Order of two Bloch levels at X in a square lattice with plane group p4

A particle in the infinite continuum has H = −∇² + V, with

V = −2.5 C₁ − 3 C₂
C₁ = cos(2x + y) + cos(x − 2y)
C₂ = cos 2x cos 2y

Lengths are in units of a/2π and energies of (2πħ/a)²/2m, for a square of side a. Reciprocal vectors G = (h, j) have integer entries, and |G|² = h² + j².

At Bloch vector k = (1/2, 0), sector A is even under (x, y) → (−x, −y). Sector B is odd under (−x, −y). Bound their lowest levels, E_A and E_B, and Δ = E_B − E_A.

Bounds are rounded outwards (lower ones down, upper ones up). Percentages, and bounds on Δ for this V, come from the printed numbers.

Term by term, V ≥ v = −(2.5×2 + 3×1) = −8.

Sector A has symmetrized waves of kinetic energy 0.25, 1.25, 1.25, …, of which 14 are needed.

function | kinetic energy t | mean square
f₁ = cos(x/2) | 0.25 | 1/2
f₂ = cos(3x/2 + y) | 3.25 | 1/2
f₃ = cos(x/2 − 2y) | 4.25 | 1/2
f₄ = cos(3x/2 + 2y) | 6.25 | 1/2
f₅ = cos(3x/2 − 2y) | 6.25 | 1/2
f₆ = cos(5x/2 + y) | 7.25 | 1/2
f₇ = cos(x/2 + 3y) | 9.25 | 1/2
f₈ = cos(5x/2 + 2y) | 10.25 | 1/2
f₉ = cos(5x/2 − 2y) | 10.25 | 1/2
f₁₀ = cos(7x/2) | 12.25 | 1/2
f₁₁ = cos(7x/2 − y) | 13.25 | 1/2
f₁₂ = cos(x/2 + 4y) | 16.25 | 1/2
f₁₃ = cos(5x/2 − 4y) | 22.25 | 1/2
f₁₄ = cos(7x/2 − 4y) | 28.25 | 1/2

C₁f₁ = (1/2) f₂ + (1/2) f₃ + (1/2) f₅ + (1/2) f₆
C₂f₁ = (1/4) f₄ + (1/4) f₅ + (1/4) f₈ + (1/4) f₉
Vf₁ = −1.25 f₂ − 1.25 f₃ − 0.75 f₄ − 2 f₅ − 1.25 f₆ − 0.75 f₈ − 0.75 f₉
C₁f₅ = (1/2) f₁ + (1/2) f₇ + (1/2) f₁₁ + (1/2) f₁₃
C₂f₅ = (1/4) f₁ + (1/4) f₁₀ + (1/4) f₁₂ + (1/4) f₁₄
Vf₅ = −2 f₁ − 1.25 f₇ − 0.75 f₁₀ − 1.25 f₁₁ − 0.75 f₁₂ − 1.25 f₁₃ − 0.75 f₁₄

So f₁ has energy θ = 0.25, and squared couplings (after normalization) w₂ = 1.25² = 1.5625, w₃ = 1.25² = 1.5625, w₄ = 0.75² = 0.5625, w₅ = 2² = 4, w₆ = 1.25² = 1.5625, w₈ = 0.75² = 0.5625 and w₉ = 0.75² = 0.5625. Orthogonal to f₁ and f₅, H ≥ t + v ≥ 1.25 − 8 = −6.75. So E = −6.76 is a lower bound if the Schur complement of H − E on f₁ and f₅ is nonnegative. Each other function lowers that by at most the product of its couplings over t + v − E, which leaves 1/2 × [[a, b], [b, c]], with
a = 7.01 − 1.5625/2.01 − 1.5625/3.01 − 0.5625/5.01 − 1.5625/6.01 − 1.125/9.01 ≥ 5.216
c = 13.01 − 1.5625/8.01 − 0.5625/11.01 − 1.5625/12.01 − 0.5625/15.01 − 1.5625/21.01 − 0.5625/27.01 ≥ 12.501
b = −2
As a > 0 and ac ≥ b², E_A ≥ −6.76. From above, f₁ + u f₅ has energy (0.25 − 4 u + 6.25 u²)/(1 + u²), and u = 0.3 gives E_A ≤ −0.35.

Sector B starts at t = 0.25, 1.25, 1.25, …, of which 15 are needed.

function | t | mean square
g₁ = sin(x/2) | 0.25 | 1/2
g₂ = sin(x/2 + y) | 1.25 | 1/2
g₃ = sin(3x/2 + y) | 3.25 | 1/2
g₄ = sin(x/2 − 2y) | 4.25 | 1/2
g₅ = sin(3x/2 + 2y) | 6.25 | 1/2
g₆ = sin(3x/2 − 2y) | 6.25 | 1/2
g₇ = sin(5x/2 + y) | 7.25 | 1/2
g₈ = sin(5x/2 − y) | 7.25 | 1/2
g₉ = sin(x/2 + 3y) | 9.25 | 1/2
g₁₀ = sin(x/2 − 3y) | 9.25 | 1/2
g₁₁ = sin(5x/2 + 2y) | 10.25 | 1/2
g₁₂ = sin(5x/2 − 2y) | 10.25 | 1/2
g₁₃ = sin(7x/2 − y) | 13.25 | 1/2
g₁₄ = sin(7x/2 + 2y) | 16.25 | 1/2
g₁₅ = sin(7x/2 + 3y) | 21.25 | 1/2

C₁g₁ = −(1/2) g₃ − (1/2) g₄ + (1/2) g₆ + (1/2) g₇
C₂g₁ = −(1/4) g₅ − (1/4) g₆ + (1/4) g₁₁ + (1/4) g₁₂
Vg₁ = 1.25 g₃ + 1.25 g₄ + 0.75 g₅ − 0.5 g₆ − 1.25 g₇ − 0.75 g₁₁ − 0.75 g₁₂
C₁g₃ = −(1/2) g₁ + (1/2) g₈ + (1/2) g₉ + (1/2) g₁₄
C₂g₃ = −(1/4) g₂ − (1/4) g₁₀ + (1/4) g₁₃ + (1/4) g₁₅
Vg₃ = 1.25 g₁ + 0.75 g₂ − 1.25 g₈ − 1.25 g₉ + 0.75 g₁₀ − 0.75 g₁₃ − 1.25 g₁₄ − 0.75 g₁₅

Here θ = 0.25, and w₃ = 1.25² = 1.5625, w₄ = 1.25² = 1.5625, w₅ = 0.75² = 0.5625, w₆ = 0.5² = 0.25, w₇ = 1.25² = 1.5625, w₁₁ = 0.75² = 0.5625 and w₁₂ = 0.75² = 0.5625. Keeping g₁ and g₃, with E = −6.82 below 1.25 − 8:
a = 7.07 − 1.5625/3.07 − 0.8125/5.07 − 1.5625/6.07 − 1.125/9.07 ≥ 6.019
c = 10.07 − 0.5625/0.07 − 1.5625/6.07 − 2.125/8.07 − 0.5625/12.07 − 1.5625/15.07 − 0.5625/20.07 ≥ 1.335
b = 1.25
As a > 0 and ac ≥ b², E_B ≥ −6.82. From above, g₁ + u g₃ has energy (0.25 + 2.5 u + 3.25 u²)/(1 + u²), and u = −0.36 gives E_B ≤ −0.20.

So far −6.47 ≤ Δ ≤ 6.56, which leaves the order open. Now let P project on a sector's n functions of least kinetic energy, listed above or not. Ritz's upper bound ignores the rest. Schur's lower bound keeps the couplings to them, but lowers V to −8 among them. Aronszajn's lowers W = V + 8 ≥ 0 to WP(PWP)⁻¹PW, and also bounds the second level, which Temple's inequality needs.

sector | n | Ritz (upper) | Schur | Aronszajn | Temple | (upper − best lower)/splitting | time
A | 1 | 0.25 | −6.76 | −6.76 | no bound | 744% | 3 ms
A | 3 | 0.01 | −6.09 | −5.78 | no bound | 614% | 3 ms
A | 8 | −0.80 | −3.87 | −3.21 | no bound | 256% | 3 ms
A | 19 | −1.77 | −2.12 | −2.06 | −5.58 | 31% | 4 ms
A | 43 | −1.956 | −1.969 | −1.968 | −2.223 | 1.3% | 6 ms
A | 96 | −1.965845 | −1.965856 | −1.965856 | −1.966461 | 0.0012% | 15 ms
B | 1 | 0.25 | −6.76 | −6.76 | no bound | 744% | 3 ms
B | 3 | 0.25 | −6.08 | −5.78 | no bound | 640% | 3 ms
B | 8 | −0.54 | −2.87 | −2.47 | no bound | 205% | 3 ms
B | 19 | −0.989 | −1.050 | −1.046 | −3.132 | 6.0% | 4 ms
B | 43 | −1.0208 | −1.0243 | −1.0242 | −1.2047 | 0.36% | 6 ms
B | 96 | −1.0233671 | −1.0233688 | −1.0233687 | −1.0235940 | 0.00017% | 15 ms

Hence 0.9424763 ≤ Δ ≤ 0.9424889, and A is lower. Among all the levels at this k (uncertified), E_A is band 1 and E_B is band 2.

First-order perturbation theory gives Δ = 0, missing the splitting. Second order gives 0.25 − 1.5625/3 − 1.5625/4 − 4.5625/6 − 1.5625/7 − 1.125/10 ≈ −1.758 for A, which is provably too high, by about 22% of |Δ|. For B it gives 0.25 − 1.5625/3 − 1.5625/4 − 0.8125/6 − 1.5625/7 − 1.125/10 ≈ −1.133, which is provably too low, by about 12% of |Δ|.

With λV in place of V, the two unrounded second-order sums predict Δ ≈ 0.625 λ².

λ | predicted | certified Δ
−1 | 0.625 | [0.158, 0.159]
0.25 | 0.0391 | [0.0392, 0.0393]
0.5 | 0.156 | [0.176, 0.177]
1 | 0.625 | [0.942, 0.943]
2 | 2.50 | [3.12, 3.13]
4 | 10.0 | [7.77, 7.78]